Delsarte–Yudin bounds for 23 particles on the sphere S⁶ with the flat-topped repulsion exp(−(r/1.2)⁸)

N = 23 classical particles lie on the unit sphere in ℝ⁷, and r is the chord between two. The energy E sums exp(−(r/1.2)⁸) over all 253 pairs, and E₀ is its minimum. Particles may coincide.

Bounds are rounded outwards (lower ones down, upper ones up). Gaps and the slack on the trial come from the printed bounds, and shares of the slack are rounded so that they add up.

Write exp(−(r/1.2)⁸) as f(t), with t = x·y = 1 − r²/2. The zonal polynomials of S⁶ are P₁ = t, P₂ = (7t² − 1)/6, P₃ = (3t³ − t)/2, P₄ = (33t⁴ − 18t² + 1)/16, P₅ = (143t⁵ − 110t³ + 15t)/48, … By the addition theorem, each structure factor S_k = 1 + (2/23) Σ_pairs P_k(t) is a sum of squares. For h = Σ c_k P_k,
E = 264.5 c₀ − 11.5 h(1) + Σ_pairs (f − h) + 11.5 Σ_(k≥1) c_k S_k,
so E₀ ≥ 264.5 c₀ − 11.5 h(1) if h ≤ f and c₁, c₂, … ≥ 0. Numerically f = 0.218 + 0.711 P₁ + 0.762 P₂ − 0.0764 P₃ − 0.840 P₄ − 0.448 P₅ + 0.483 P₆ + … The negative P₃ term rules out h = f.

Linear programs find h, and interval arithmetic proves h ≤ f. The dual optimum (uncertified) gives a particle w partners at each contact point t, and its first negative S_k shows the least degree worth trying next.
degree | t (w) with w ≥ 0.01 | f(t) | lower bound | next S_k ≤ −0.002 (k ≤ 14) | seconds
1 | −0.045 (22) | 0.012 | 2.9 | S₂ = −2.6 | 0.03
2 | −1 (2), 0.036 (19.7), 1 (0.28) | <10⁻¹², 0.04, 1 | 12.28 | S₃ = −1.1 | 0.01
3 | −1 (1.6), 0 (19.7), 1 (0.64) | <10⁻¹², 0.024, 1 | 12.88 | – | 0.03

The best of 300 descents puts the particles on 14 sites, to within r = 0.02: 9 sites holding 2 and 5 sites holding 1. Pairs of sites lie at t = −0.997 (×5), −0.996 (×2), −0.036 (×10), −0.019 (×20), −0.001 (×20), 0.002 (×4), 0.022 (×20), 0.042 (×10). Its S_k start 0.080, 0.072, 0.31, 4.5, 0.22, 2.7. Its verified energy gives 12.88 ≤ E₀ ≤ 14.13. Relative to the upper bound, the gap is 79% at degree 1, 13% at 2 and 8.8% at 3.

A short certificate is exactly
h = 0.0919 + 0.407 P₁ + 0.408 P₂ + 0.093 P₃,
with h ≤ f proved on 15 subintervals. It has h(1) = 0.9999 against f(1) = 1, so E₀ ≥ 12.80. Its slack on the trial is 1.33. From unrounded values, the S_k supply 79.3% of that, including S₁ (28.5%), S₂ (25.5%) and S₃ (25.3%). The table shares out the rest, assigning the trial's pairs to the nearest local minimum of f − h.
t | P₁, P₂, P₃ | f | h | pairs | share of slack
−1 | −1, 1, −1 | <10⁻¹² | −0.0001 | 18 | 1.0%
6×10⁻⁵ | 6×10⁻⁵, −0.167, −3×10⁻⁵ | 0.0242 | 0.0239 | 226 | 19.6%
1 | 1, 1, 1 | 1.0000 | 0.9999 | 9 | 0.1%

The same h gives E₀ ≥ 0.04595N² − 0.49995N for every N.
N | lower | trial's sites × occupancy | upper
21 | 9.76 | 7×2 + 7×1 | 11.13
22 | 11.24 | 8×2 + 6×1 | 12.72
23 | 12.80 | 9×2 + 5×1 | 14.13
24 | 14.46 | 10×2 + 4×1 | 15.67
25 | 16.22 | 11×2 + 3×1 | 17.25

Must particles come close? If all pairs have r ≥ r₀, h ≤ f is only needed there, and degree 14 gives E ≥ 13.17 for r₀ = 0.2, E ≥ 13.55 for r₀ = 0.3 and E ≥ 14.14 for r₀ = 0.4. The last exceeds the upper bound, so every ground state has a pair with r < 0.4.